10 repelling beads joined by 9 springs into a tree

Classical beads a to j move in a plane. Each of the springs ab, bc, bj, cd, de, ef, eg, eh, ei has the energy r²/2, and each of the 45 pairs of beads adds −ln r, r being their distance. Springs can cross. Enclose the lowest energy E₀.

Bounds are rounded outwards (lower ones down, upper ones up), the best c down, and energies in other dimensions up. Unless stated otherwise, gaps come from the printed bounds.

For any w > 0, −ln r ≥ m(w) − wr²/2 with m = (1 + ln w)/2, and equality at w = 1/r². Giving each pair a weight w leaves Σ m(w) plus a quadratic form in the positions, with the matrix Ω = L − L(w), where L is the springs' graph Laplacian and L(w) that of the weights. So Ω ⪰ 0 proves E₀ ≥ Σ m(w).

Equal weights. The degrees are 1, 3, 2, 2, 5, 1, 1, 1, 1, 1, and det(λ − L) = λ(λ − 1)⁵(λ⁴ − 13λ³ + 54λ² − 74λ + 10). Its lowest nonzero root, 0.1512, must cover the eigenvalue 10w of L(w), so w = 0.01512 and E₀ ≥ −71.82.

Paths. There are 9, 15, 7, 6, 8 pairs at graph distances D = 1, 2, 3, 4, 5. Try w = c/D². By Cauchy–Schwarz a pair's r² is at most D times the sum of r² along a shortest path, so it loads each spring there by c/D, shared equally among such paths. The loads, divided by c, are
de: 1 + 5/2 + 5/3 + 6/4 + 8/5 = 8.2667
cd: 1 + 2/2 + 7/3 + 6/4 + 8/5 = 7.4333
bc: 1 + 3/2 + 3/3 + 6/4 + 8/5 = 6.6
ef eg eh ei: 1 + 4/2 + 1/3 + 1/4 + 2/5 = 3.9833
ab bj: 1 + 2/2 + 1/3 + 1/4 + 4/5 = 3.3833
Loads up to 1 keep Ω ⪰ 0, so c ≈ 0.1210. The unrounded c gives m ≈ −0.5561, −1.2493, −1.6547, −1.9424, −2.1656 and E₀ ≥ −64.31. Testing Ω directly allows c = 0.1672, for −57.03.

Free weights. E is convex in the Gram matrix of the beads, so its minimum in 9 dimensions is easy to find, and its unrounded distances give the best w, here rounded down.
pairs | D | r | w | m | r in 2D
ab bj | 1 | 1.642 | 0.37 | 0.0029 | 1.64
bc | 1 | 2.707 | 0.136 | −0.4976 | 2.71
cd | 1 | 2.913 | 0.117 | −0.5728 | 2.93
de | 1 | 3.258 | 0.0941 | −0.6817 | 3.30
ef eg eh ei | 1 | 1.815 | 0.303 | −0.0970 | 1.61–1.95
ac cj | 2 | 4.138 | 0.0584 | −0.9202 | 4.14
aj | 2 | 1.982 | 0.254 | −0.1852 | 1.98
bd | 2 | 5.621 | 0.0316 | −1.2273 | 5.64
ce | 2 | 6.172 | 0.0262 | −1.3210 | 6.23
df dg dh di | 2 | 4.440 | 0.0507 | −0.9909 | 3.68–5.10
fg fh fi gh gi hi | 2 | 2.581 | 0.15 | −0.4486 | 1.84–3.22
ad dj | 3 | 7.001 | 0.0204 | −1.4461 | 7.02
be | 3 | 8.879 | 0.0126 | −1.6870 | 8.94
cf cg ch ci | 3 | 7.238 | 0.019 | −1.4817 | 6.44–8.00
ae ej | 4 | 10.237 | 0.00954 | −1.8261 | 10.30
bf bg bh bi | 4 | 9.897 | 0.0102 | −1.7927 | 9.09–10.69
af ag ah ai fj gj hj ij | 5 | 11.236 | 0.00792 | −1.9192 | 10.28–12.12
Ω has the diagonal 0.256, 2.039, 1.528, 1.514, 3.636, 0.151, 0.151, 0.151, 0.151, 0.256, and exact elimination finds only the positive pivots 0.256, 0.488, 0.453, 0.199, 0.542, 0.001, 0.0009, 0.0007, 0.0003. So E₀ ≥ −50.05. Weights of 14 digits (<0.01 s) give −50.02, and with the best of 150 descents in 2D,
−50.02 ≤ E₀ ≤ −49.35.

Relative to the spring energy, which the virial theorem fixes at 22.5, the gap is 100% with equal weights, 66% with paths, 34% with the best c and 3.0% with free weights. The relaxed optimum spans 5 dimensions (numerically), with Σx² = 215, 3.33, 3.33, 3.33, 1.96 along its principal axes. The trial has Σx² = 219, 8.86. Of the gap, from unrounded values, 0.3% is the quadratic form Ω, and the tangents lose 99.7%, led by the rows of fg (60.6%), df (15.9%) and cf (7.1%). The best energies found in 1D (−46.27) and in 3D (−49.84) obey the same bound.